Choosing among the T1 and T2′ conditions

Example 1: ZnNH₂⁺ (singlet), in the valence orbitals of 6-31G

ZnNH₂⁺. Its nuclei are fixed at these points, in Å:
Zn 0 0 −0.438
N 0 0 1.332
H3 0 0.836 1.917
H4 0 −0.836 1.917
We keep 18 electrons in 15 localized RHF/6-31G valence orbitals, freeze 20 core electrons and leave out everything beyond the span of the intrinsic atomic orbitals (built on a minimal ANO-RCC basis, with the valence p shell on Zn). Filled in Hartree–Fock: 1 = dxy(Zn), 2 = dx²−y²(Zn), 3 = dyz(Zn), 4 = dxz(Zn), 5 = dz²(Zn), 6 = σ(Zn–N), 7 = px(N), 8 = σ(N–H3), 9 = σ(N–H4). Empty: 10 = sp(Zn), 11 = py(Zn), 12 = px(Zn), 13 = σ*(Zn–N), 14 = σ*(N–H3), 15 = σ*(N–H4).

H is the Hamiltonian in these orbitals, defined by its integrals rounded to doubles, and E₀ is its lowest singlet energy, in this finite basis and not the continuum. Energies are in millihartree, measured from the Hartree–Fock energy, rounded to −1832.78712 hartree. Hartree–Fock means the solution that our iterations reach, which need not be the lowest. Bounds are proved, rounding errors included, and other numbers are only computed. The bounds are rounded outwards, and the windows between them come from the printed numbers. A solve can stop short of its optimum, usually by under 0.1 millihartree, so two solves of the same program can differ slightly.

A lower bound L comes from a semidefinite program that writes H − L as a sum of squares, plus terms that vanish at this electron number and spin. The P, Q and G conditions supply the squares O†O in which O is a sum of terms a_p a_q (P), of terms a†_p a†_q (Q), or of terms a†_p a_q and a constant (G). The T2′ condition supplies (C + u)†(C + u) + (C + v)(C + v)†, whose three-body parts cancel. Here C is a sum of cubic terms a†_p a_q a_r, and u and v are sums of single annihilators. The T1 condition supplies C†C + CC† with C a sum of terms a_p a_q a_r. For a singlet, T1 and T2′ each split by the spin of C, into a doublet and a quartet part. The quartet part of T2′ has no u or v, so it is plain T2. The dual program minimizes the energy over one- and two-electron density matrices that give the vanishing terms a zero mean and no allowed square a negative one. No real state need have these relaxed density matrices. A square's mean is a quadratic form in its coefficients, so each condition says that this form's matrix has no negative eigenvalue. To write it, we normal-order the terms with respect to Hartree–Fock, and count distinct products of spin-orbital operators as orthonormal.

An upper bound comes from a trial state, for which we try two or more choices of orbitals and starting point, suggested by a rough solve with the whole T2′ doublet, and keep the most promising. Apart from the bound, we compute the state's second-order perturbation correction, from a random sample of its terms if there are too many to sum.

A selected-CI trial state of about 67,000 determinants in natural orbitals gives E₀ ≤ −83.7, and second-order perturbation theory would lower its energy by less than 0.01. P and G alone give E₀ ≥ −114.6, so the window between the bounds is 30.9 wide.

P, Q, G and the whole T2′ doublet give E₀ ≥ −84.3, a window of 0.6. All of T1 and the T2 quartet add less than 0.1 to that.

In full, the cubic conditions have 1120 rows (T1 doublet), 455 rows (T1 quartet), 3375 rows (T2′ doublet) and 1575 rows (T2 quartet), one for each independent cubic term. We now start again without them, and add only some at a time, chosen by where their three orbital indices lie. Each round tries several additions, and keeps the one that gains most per new row. We stop after nine rounds, or sooner if we have fewer than four additions to try, or if what is left to gain is under 3% of the rise from our first bound to the whole T2′ doublet's. The sets of orbitals are these.
set | what it holds | orbitals
occupied | the filled orbitals | 1–9
empty | the empty orbitals | 10–15
Zn | the orbitals that involve Zn | 1–6, 10–13
correlated | the orbitals whose occupation changes most in the trial state | 6, 7, 12, 13

Before trying a change, we find the lowest and the fifth-lowest eigenvalue of the enlarged matrix at the present relaxed density matrices, in thousandths. A negative eigenvalue is a violation, and any above −0.05 is shown as 0.

For each cubic condition we consider all its rows, those with a repeated index, and those with at least one, two or three indices in each set. A round's candidates are the ones that would add at least 20 rows and at least 25% to our cubic rows, with only one of each size for each condition. If there are more than nine, we make a quick estimate of the lowest eigenvalue with each, and try the six with the lowest ratio of that to √(new rows), and three others at random. We also try Q in every round until we add it.

Round 1. We try Q and 9 of the 54 candidates.
addition | new rows | lowest eigenvalue | fifth
(a) Q, in full | 225 | −89.5 | −4.5
(b) T1 doublet, all three indices in the correlated set | 20 | −49.1 | 0
(c) T1 doublet, at least two indices in the correlated set | 196 | −51.9 | −47.7
(d) T1 doublet, at least one index in the correlated set | 680 | −81.2 | −51.2
(e) T1 doublet, a repeated index | 210 | −79.3 | −70.9
(f) T2′ doublet, all three indices in the empty set | 216 | −3.4 | −1.8
(g) T2′ doublet, at least two indices in the Zn set | 2500 | −61.6 | −55.8
(h) T2′ doublet, all three indices in the correlated set | 64 | −63.6 | 0
(i) T2′ doublet, a repeated index | 645 | −90.8 | −77.7
(j) T2 quartet, in full | 1575 | −32.4 | −16.0
Gains (here and below, from the unrounded bounds), largest first: (j) 16.3, (i) 15.8, (a) 14.2, (d) 13.9, (g) 11.5, (e) 7.8, (c) 4.7, (b) 2.8, (h) 2.4, (f) 0.49.
We add (b), which gives E₀ ≥ −111.8, a window of 28.1.

Round 2, with 20 rows of T1 doublet. We try Q and 9 of the 53 candidates.
addition | new rows | lowest eigenvalue | fifth
(a) Q, in full | 225 | −49.1 | −3.8
(b) T1 doublet, at least one index in the empty set | 862 | −48.5 | −39.1
(c) T1 doublet, at least one index in the Zn set | 1060 | −48.2 | −23.9
(d) T1 doublet, at least one index in the correlated set | 660 | −39.5 | −12.3
(e) T1 doublet, a repeated index | 198 | −44.1 | −35.8
(f) T1 doublet, in full | 1100 | −48.6 | −39.5
(g) T1 quartet, at least one index in the Zn set | 445 | −7.4 | −4.0
(h) T2′ doublet, a repeated index | 645 | −54.4 | −43.1
(i) T2 quartet, all three indices in the empty set | 90 | −2.9 | −0.6
(j) T2 quartet, at least one index in the Zn set | 1525 | −15.6 | −10.8
Gains, largest first: (f) 17.8, (b) 16.1, (h) 13.0, (c) 11.9, (a) 11.4, (j) 11.4, (d) 11.1, (e) 5.7, (g) 2.9, (i) 0.34.
We add (a), which gives E₀ ≥ −100.4, a window of 16.7.

Round 3, with 20 rows of T1 doublet and 225 rows of Q. We try 9 of the 53 candidates.
addition | new rows | lowest eigenvalue | fifth
(a) T1 quartet, all three indices in the occupied set | 84 | 0 | 0
(b) T1 quartet, in full | 455 | −3.1 | −2.2
(c) T2′ doublet, all three indices in the occupied set | 729 | −0.2 | 0
(d) T2′ doublet, at least two indices in the empty set | 1188 | −10.3 | −6.7
(e) T2′ doublet, at least one index in the empty set | 2646 | −14.7 | −10.0
(f) T2′ doublet, at least one index in the correlated set | 2044 | −12.2 | −9.0
(g) T2′ doublet, a repeated index | 645 | −8.5 | −4.4
(h) T2′ doublet, in full | 3375 | −14.9 | −11.5
(i) T2 quartet, at least two indices in the empty set | 549 | −6.3 | −4.0
Gains, largest first: (h) 16.1, (e) 15.7, (d) 11.1, (f) 10.7, (i) 5.4, (g) 4.7, (b) 3.2, (a) 0.00, (c) 0.00.
We add (i), which gives E₀ ≥ −95.0, a window of 11.3.

Round 4, with 20 rows of T1 doublet, 225 rows of Q and 549 rows of T2 quartet. We try 9 of the 41 candidates.
addition | new rows | lowest eigenvalue | fifth
(a) T1 doublet, at least two indices in the empty set | 384 | −3.1 | −1.7
(b) T1 doublet, at least one index in the correlated set | 660 | −3.4 | −2.2
(c) T1 quartet, at least two indices in the empty set | 155 | −1.8 | −0.6
(d) T1 quartet, in full | 455 | −2.3 | −1.4
(e) T2′ doublet, at least two indices in the empty set | 1188 | −5.8 | −1.8
(f) T2′ doublet, at least one index in the correlated set | 2044 | −7.1 | −4.2
(g) T2′ doublet, in full | 3375 | −8.4 | −5.7
(h) T2 quartet, at least two indices in the correlated set | 151 | −2.3 | −1.0
(i) T2 quartet, at least one index in the correlated set | 599 | −3.0 | −2.2
Gains, largest first: (g) 10.7, (f) 6.1, (e) 6.0, (i) 2.8, (b) 2.2, (a) 1.6, (d) 1.4, (h) 0.98, (c) 0.63.
We add (h), which gives E₀ ≥ −94.0, a window of 10.3.

Round 5, with 20 rows of T1 doublet, 225 rows of Q and 700 rows of T2 quartet. We try 9 of the 38 candidates.
addition | new rows | lowest eigenvalue | fifth
(a) T1 doublet, at least two indices in the empty set | 384 | −2.6 | −1.3
(b) T1 doublet, at least one index in the Zn set | 1060 | −2.8 | −1.2
(c) T1 quartet, at least one index in the empty set | 371 | −2.0 | −0.7
(d) T2′ doublet, at least one index in the occupied set | 3159 | −7.0 | −4.1
(e) T2′ doublet, at least two indices in the empty set | 1188 | −4.7 | −1.4
(f) T2′ doublet, in full | 3375 | −7.3 | −5.0
(g) T2 quartet, all three indices in the occupied set | 287 | −2.1 | −0.4
(h) T2 quartet, at least one index in the empty set | 588 | −3.0 | −1.9
(i) T2 quartet, at least one index in the Zn set | 846 | −2.3 | −1.1
Gains, largest first: (f) 9.7, (d) 9.4, (e) 5.3, (h) 2.7, (i) 2.1, (b) 1.7, (a) 1.2, (c) 1.1, (g) 0.71.
We add (h), which gives E₀ ≥ −91.3, a window of 7.6.

Round 6, with 20 rows of T1 doublet, 225 rows of Q and 1288 rows of T2 quartet. We try 9 of the 25 candidates.
addition | new rows | lowest eigenvalue | fifth
(a) T1 doublet, at least one index in the occupied set | 1032 | −1.5 | −1.1
(b) T1 doublet, at least one index in the correlated set | 660 | −1.6 | −0.5
(c) T1 quartet, at least one index in the occupied set | 435 | −0.9 | −0.3
(d) T1 quartet, at least one index in the empty set | 371 | −1.0 | −0.2
(e) T2′ doublet, at least one index in the occupied set | 3159 | −3.9 | −2.6
(f) T2′ doublet, at least two indices in the empty set | 1188 | −2.5 | −1.0
(g) T2′ doublet, at least one index in the empty set | 2646 | −4.4 | −2.6
(h) T2′ doublet, at least one index in the correlated set | 2044 | −3.0 | −1.8
(i) T2′ doublet, in full | 3375 | −4.6 | −2.9
Gains, largest first: (i) 7.0, (e) 6.7, (g) 6.6, (h) 3.2, (f) 3.0, (a) 1.2, (b) 0.64, (c) 0.18, (d) 0.18.
We add (f), which gives E₀ ≥ −88.3, a window of 4.6.

Round 7, with 20 rows of T1 doublet, 225 rows of Q, 1288 rows of T2 quartet and 1188 rows of T2′ doublet. We try 9 of the 14 candidates.
addition | new rows | lowest eigenvalue | fifth
(a) T1 doublet, at least two indices in the Zn set | 813 | −0.3 | −0.1
(b) T1 doublet, at least one index in the Zn set | 1060 | −0.5 | −0.3
(c) T1 doublet, at least one index in the correlated set | 660 | −0.8 | −0.3
(d) T1 doublet, in full | 1100 | −1.0 | −0.7
(e) T2′ doublet, all three indices in the occupied set | 729 | −1.0 | −0.7
(f) T2′ doublet, in full | 2187 | −2.7 | −1.9
(g) T2′ doublet, at least one index in the empty set | 1458 | −2.2 | −1.4
(h) T2′ doublet, at least one index in the Zn set | 2106 | −2.0 | −1.1
(i) T2′ doublet, at least one index in the correlated set | 1256 | −2.1 | −1.3
Gains, largest first: (f) 4.0, (g) 3.6, (i) 2.6, (h) 2.4, (e) 0.93, (d) 0.68, (b) 0.27, (c) 0.20, (a) 0.00.
We add (g), which gives E₀ ≥ −84.7, a window of 1.0.

Example 2: the molecule CH₆NP (SMILES CNP), in the valence orbitals of 6-31G

The definitions and methods carry over from above, with every symbol now referring to this example.

The molecule CH₆NP (SMILES CNP). Its nuclei are fixed at these points, in Å:
C 0.017 0.29 −1.587
N −0.113 −0.594 −0.445
P 0.018 0.021 1.129
H4 1.024 0.71 −1.696
H5 −0.238 −0.255 −2.495
H6 −0.686 1.115 −1.463
H7 0.395 −1.461 −0.57
H8 0.959 1.059 0.931
H9 −1.034 0.937 0.995
We keep 20 electrons in 18 localized RHF/6-31G valence orbitals, freeze 14 core electrons and leave out everything beyond the span of the intrinsic atomic orbitals (built on a minimal ANO-RCC basis). Filled in Hartree–Fock: 1 = σ(C–N), 2 = σ(C–H4), 3 = σ(C–H5), 4 = σ(C–H6), 5 = sp(N), 6 = σ(N–P), 7 = σ(N–H7), 8 = sp(P), 9 = σ(P–H8), 10 = σ(P–H9). Empty: 11 = σ*(C–N), 12 = σ*(C–H4), 13 = σ*(C–H5), 14 = σ*(C–H6), 15 = σ*(N–P), 16 = σ*(N–H7), 17 = σ*(P–H8), 18 = σ*(P–H9).

Energies are in millihartree, measured from the Hartree–Fock energy, rounded to −436.40658 hartree.

A selected-CI trial state of about 1 million determinants in localized orbitals gives E₀ ≤ −174.9, and second-order perturbation theory would lower its energy by 0.11. P and G alone give E₀ ≥ −261.3, so the window between the bounds is 86.4 wide.

P, Q, G and the whole T2′ doublet give E₀ ≥ −176.3, a window of 1.4. All of T1 and the T2 quartet add less than 0.1 to that.

In full, the cubic conditions have 1938 rows (T1 doublet), 816 rows (T1 quartet), 5832 rows (T2′ doublet) and 2754 rows (T2 quartet), one for each independent cubic term. The sets of orbitals are these.
set | what it holds | orbitals
occupied | the filled orbitals | 1–10
empty | the empty orbitals | 11–18
C | the orbitals that involve C | 1–4, 11–14
correlated | the orbitals whose occupation changes most in the trial state | 15, 17, 18

Round 1. We try Q and 9 of the 40 candidates.
addition | new rows | lowest eigenvalue | fifth
(a) Q, in full | 324 | −58.9 | −12.9
(b) T1 doublet, all three indices in the C set | 168 | −25.9 | −9.8
(c) T1 doublet, at least one index in the C set | 1608 | −55.8 | −36.1
(d) T1 doublet, at least one index in the correlated set | 818 | −49.1 | −25.8
(e) T1 doublet, a repeated index | 306 | −49.9 | −42.8
(f) T2′ doublet, all three indices in the C set | 512 | −41.0 | −21.4
(g) T2′ doublet, at least one index in the correlated set | 2457 | −39.5 | −29.1
(h) T2′ doublet, a repeated index | 936 | −66.6 | −55.9
(i) T2 quartet, at least one index in the C set | 2304 | −15.0 | −13.4
(j) T2 quartet, at least one index in the correlated set | 1179 | −27.2 | −14.5
Gains (here and below, from the unrounded bounds), largest first: (c) 36.6, (h) 36.5, (g) 35.2, (a) 30.6, (i) 30.2, (j) 20.4, (f) 20.3, (d) 17.8, (e) 13.6, (b) 12.9.
We add (a), which gives E₀ ≥ −230.7, a window of 55.8.

Round 2, with 324 rows of Q. We try 9 of the 40 candidates.
addition | new rows | lowest eigenvalue | fifth
(a) T1 doublet, at least one index in the occupied set | 1770 | −11.7 | −10.2
(b) T1 doublet, all three indices in the C set | 168 | −9.7 | −9.1
(c) T2′ doublet, all three indices in the C set | 512 | −21.4 | −15.1
(d) T2′ doublet, at least two indices in the C set | 2432 | −24.1 | −18.4
(e) T2′ doublet, at least one index in the correlated set | 2457 | −25.7 | −13.8
(f) T2′ doublet, a repeated index | 936 | −16.0 | −13.7
(g) T2′ doublet, in full | 5832 | −34.7 | −30.6
(h) T2 quartet, at least two indices in the occupied set | 1610 | −9.9 | −8.7
(i) T2 quartet, all three indices in the C set | 224 | −8.8 | −7.8
Gains, largest first: (g) 54.4, (a) 25.8, (d) 24.4, (h) 19.4, (e) 17.5, (c) 16.0, (f) 14.9, (b) 10.2, (i) 9.5.
We add (b), which gives E₀ ≥ −220.5, a window of 45.6.

Round 3, with 324 rows of Q and 168 rows of T1 doublet. We try 9 of the 41 candidates.
addition | new rows | lowest eigenvalue | fifth
(a) T1 doublet, at least one index in the correlated set | 818 | −7.2 | −5.1
(b) T1 doublet, a repeated index | 250 | −2.4 | −1.6
(c) T2′ doublet, at least two indices in the occupied set | 3400 | −24.0 | −18.9
(d) T2′ doublet, at least one index in the occupied set | 5320 | −29.2 | −25.3
(e) T2′ doublet, at least one index in the C set | 4832 | −23.7 | −20.3
(f) T2′ doublet, at least one index in the correlated set | 2457 | −26.6 | −14.0
(g) T2′ doublet, a repeated index | 936 | −15.6 | −11.5
(h) T2′ doublet, in full | 5832 | −32.2 | −28.7
(i) T2 quartet, in full | 2754 | −9.1 | −8.3
Gains, largest first: (h) 44.2, (d) 43.5, (c) 33.9, (e) 25.1, (i) 20.5, (f) 17.9, (g) 10.3, (a) 4.8, (b) 1.7.
We add (g), which gives E₀ ≥ −210.2, a window of 35.3.

Round 4, with 324 rows of Q, 168 rows of T1 doublet and 936 rows of T2′ doublet. We try 9 of the 32 candidates.
addition | new rows | lowest eigenvalue | fifth
(a) T1 doublet, at least two indices in the C set | 640 | −3.0 | −2.4
(b) T2′ doublet, all three indices in the occupied set | 720 | −4.1 | −3.2
(c) T2′ doublet, at least two indices in the occupied set | 2880 | −17.6 | −11.8
(d) T2′ doublet, at least one index in the occupied set | 4560 | −18.5 | −15.6
(e) T2′ doublet, all three indices in the C set | 336 | −5.4 | −3.6
(f) T2′ doublet, at least one index in the C set | 4176 | −15.1 | −13.3
(g) T2′ doublet, at least two indices in the correlated set | 276 | −5.9 | −3.2
(h) T2′ doublet, at least one index in the correlated set | 2166 | −11.8 | −9.9
(i) T2′ doublet, in full | 4896 | −19.9 | −16.2
Gains, largest first: (i) 33.9, (d) 33.7, (c) 28.0, (f) 23.6, (h) 18.4, (e) 8.3, (g) 5.4, (a) 3.0, (b) 2.6.
We add (e), which gives E₀ ≥ −201.9, a window of 27.0.

Round 5, with 324 rows of Q, 168 rows of T1 doublet and 1272 rows of T2′ doublet. We try 9 of the 29 candidates.
addition | new rows | lowest eigenvalue | fifth
(a) T1 quartet, at least two indices in the occupied set | 480 | −2.0 | −0.7
(b) T1 quartet, in full | 816 | −2.7 | −1.9
(c) T2′ doublet, at least two indices in the occupied set | 2712 | −13.5 | −8.7
(d) T2′ doublet, at least one index in the occupied set | 4248 | −14.5 | −11.7
(e) T2′ doublet, at least two indices in the empty set | 1848 | −11.5 | −7.0
(f) T2′ doublet, at least one index in the empty set | 3864 | −15.0 | −12.0
(g) T2′ doublet, at least two indices in the C set | 1680 | −5.1 | −3.7
(h) T2′ doublet, at least one index in the correlated set | 2166 | −10.2 | −8.6
(i) T2′ doublet, in full | 4560 | −15.3 | −12.4
Gains, largest first: (i) 25.6, (d) 25.5, (f) 25.4, (c) 21.2, (e) 20.7, (h) 18.4, (g) 7.0, (b) 1.3, (a) 0.53.
We add (e), which gives E₀ ≥ −181.1, a window of 6.2.

Round 6, with 324 rows of Q, 168 rows of T1 doublet and 3120 rows of T2′ doublet. We try 9 of the 15 candidates.
addition | new rows | lowest eigenvalue | fifth
(a) T1 doublet, at least one index in the occupied set | 1622 | −0.9 | −0.5
(b) T1 doublet, at least one index in the empty set | 1460 | −0.8 | −0.3
(c) T1 doublet, at least one index in the C set | 1440 | −0.4 | 0
(d) T1 doublet, in full | 1770 | −1.0 | −0.5
(e) T2′ doublet, in full | 2712 | −3.0 | −2.4
(f) T2′ doublet, at least one index in the empty set | 2016 | −2.5 | −2.1
(g) T2′ doublet, at least two indices in the C set | 936 | −0.9 | −0.6
(h) T2′ doublet, at least one index in the C set | 2232 | −2.1 | −1.4
(i) T2 quartet, in full | 2754 | −0.6 | −0.3
Gains, largest first: (e) 4.9, (f) 4.7, (h) 2.7, (g) 1.2, (i) 0.20, (a) 0.03, (d) 0.03, (b) 0.02, (c) 0.00.
We add (f), which gives E₀ ≥ −176.4, a window of 1.5.

Example 3: the molecule CH₄NP (SMILES NC=P) with its N–C–P–H7 dihedral at 80°, in the valence orbitals of 6-31G

The definitions and methods carry over from above, with every symbol now referring to this example.

The molecule CH₄NP (SMILES NC=P), turned about its C–P bond so that the dihedral N–C–P–H7 is 80° (from 4°). Its nuclei are fixed at these points, in Å:
N 0.569 −0.051 1.505
C −0.162 0.436 0.465
P −0.171 −0.108 −1.13
H4 1.025 −0.94 1.375
H5 0.303 0.184 2.446
H6 −0.756 1.309 0.705
H7 −1.023 −1.197 −0.893
We keep 18 electrons in 16 localized RHF/6-31G valence orbitals, freeze 14 core electrons and leave out everything beyond the span of the intrinsic atomic orbitals (built on a minimal ANO-RCC basis). Filled in Hartree–Fock: 1 = σ(N–C), 2 = π(N–C), 3 = σ(N–H4), 4 = σ(N–H5), 5 = σ(C–P), 6 = σ(C–H6), 7 = sp(P), 8 = p(P), 9 = σ(P–H7). Empty: 10 = σ*(N–C), 11 = π*(N–C–P), 12 = σ*(N–H4), 13 = σ*(N–H5), 14 = σ*(C–P), 15 = σ*(C–H6), 16 = σ*(P–H7).

Energies are in millihartree, measured from the Hartree–Fock energy, rounded to −435.18854 hartree.

A selected-CI trial state of about 1 million determinants in localized orbitals gives E₀ ≤ −178.1, and second-order perturbation theory would lower its energy by 0.10. P, Q and G give E₀ ≥ −241.0, so the window between the bounds is 62.9 wide.

P, Q, G and the whole T2′ doublet give E₀ ≥ −180.3, a window of 2.2. All of T1 and the T2 quartet add less than 0.1 to that.

In full, the cubic conditions have 1360 rows (T1 doublet), 560 rows (T1 quartet), 4096 rows (T2′ doublet) and 1920 rows (T2 quartet), one for each independent cubic term. The sets of orbitals are these.
set | what it holds | orbitals
occupied | the filled orbitals | 1–9
π | the π bonds and antibonds | 2, 11
empty | the empty orbitals | 10–16
correlated | the orbitals whose occupation changes most in the trial state | 8, 11

Round 1. We try 9 of the 37 candidates.
addition | new rows | lowest eigenvalue | fifth
(a) T1 doublet, at least one index in the occupied set | 1248 | −12.6 | −10.5
(b) T1 doublet, all three indices in the empty set | 112 | 0 | 0
(c) T2′ doublet, at least two indices in the occupied set | 2430 | −27.6 | −20.5
(d) T2′ doublet, at least one index in the occupied set | 3753 | −33.6 | −27.8
(e) T2′ doublet, at least two indices in the empty set | 1666 | −26.3 | −16.5
(f) T2′ doublet, at least one index in the empty set | 3367 | −35.6 | −28.5
(g) T2′ doublet, a repeated index | 736 | −15.3 | −12.4
(h) T2′ doublet, in full | 4096 | −36.3 | −30.0
(i) T2 quartet, at least one index in the occupied set | 1773 | −11.7 | −10.3
Gains (here and below, from the unrounded bounds), largest first: (h) 60.7, (d) 59.3, (f) 58.8, (c) 42.3, (e) 38.5, (i) 29.5, (a) 26.1, (g) 17.7, (b) 0.00.
We add (g), which gives E₀ ≥ −223.2, a window of 45.1.

Round 2, with 736 rows of T2′ doublet. We try 9 of the 29 candidates.
addition | new rows | lowest eigenvalue | fifth
(a) T1 doublet, in full | 1360 | −9.0 | −6.6
(b) T1 quartet, at least two indices in the empty set | 224 | −3.1 | −1.5
(c) T2′ doublet, at least two indices in the occupied set | 2016 | −20.3 | −14.0
(d) T2′ doublet, at least one index in the occupied set | 3150 | −22.0 | −18.6
(e) T2′ doublet, at least one index in the correlated set | 1176 | −14.7 | −11.3
(f) T2′ doublet, at least two indices in the empty set | 1344 | −18.0 | −12.2
(g) T2′ doublet, at least one index in the empty set | 2856 | −22.2 | −18.6
(h) T2′ doublet, in full | 3360 | −22.7 | −19.5
(i) T2 quartet, all three indices in the occupied set | 324 | −1.0 | −0.3
Gains, largest first: (h) 43.0, (d) 42.8, (g) 42.5, (c) 33.3, (f) 30.9, (e) 21.6, (a) 15.1, (b) 0.84, (i) 0.02.
We add (f), which gives E₀ ≥ −192.3, a window of 14.2.

Round 3, with 2080 rows of T2′ doublet. We try 9 of the 16 candidates.
addition | new rows | lowest eigenvalue | fifth
(a) T1 doublet, at least one index in the occupied set | 1248 | −2.4 | −1.2
(b) T1 doublet, at least one index in the empty set | 1120 | −1.6 | −1.1
(c) T1 doublet, in full | 1360 | −2.7 | −1.5
(d) T1 quartet, at least one index in the occupied set | 525 | −1.6 | −0.8
(e) T2′ doublet, in full | 2016 | −6.3 | −4.4
(f) T2′ doublet, at least one index in the correlated set | 672 | −4.1 | −2.6
(g) T2′ doublet, at least one index in the empty set | 1512 | −5.1 | −3.8
(h) T2 quartet, at least two indices in the empty set | 777 | −0.7 | −0.2
(i) T2 quartet, at least one index in the empty set | 1596 | −1.8 | −0.8
Gains, largest first: (e) 12.0, (g) 11.6, (f) 5.4, (c) 1.4, (b) 0.90, (a) 0.87, (i) 0.63, (d) 0.49, (h) 0.13.
We add (f), which gives E₀ ≥ −186.9, a window of 8.8.

Round 4, with 2752 rows of T2′ doublet. We try 9 of the 11 candidates.
addition | new rows | lowest eigenvalue | fifth
(a) T1 doublet, at least one index in the occupied set | 1248 | −0.7 | −0.3
(b) T1 doublet, at least one index in the empty set | 1120 | −0.6 | −0.4
(c) T1 doublet, in full | 1360 | −0.8 | −0.5
(d) T2′ doublet, in full | 1344 | −3.3 | −2.3
(e) T2′ doublet, at least one index in the empty set | 1008 | −2.3 | −1.9
(f) T2 quartet, at least one index in the occupied set | 1773 | −0.7 | −0.2
(g) T2 quartet, at least two indices in the empty set | 777 | 0 | 0
(h) T2 quartet, at least one index in the empty set | 1596 | −0.6 | −0.2
(i) T2 quartet, in full | 1920 | −0.7 | −0.3
Gains, largest first: (d) 6.6, (e) 6.4, (c) 0.40, (b) 0.26, (a) 0.18, (f) 0.04, (i) 0.04, (h) 0.02, (g) 0.00.
We add (e), which gives E₀ ≥ −180.5, a window of 2.4.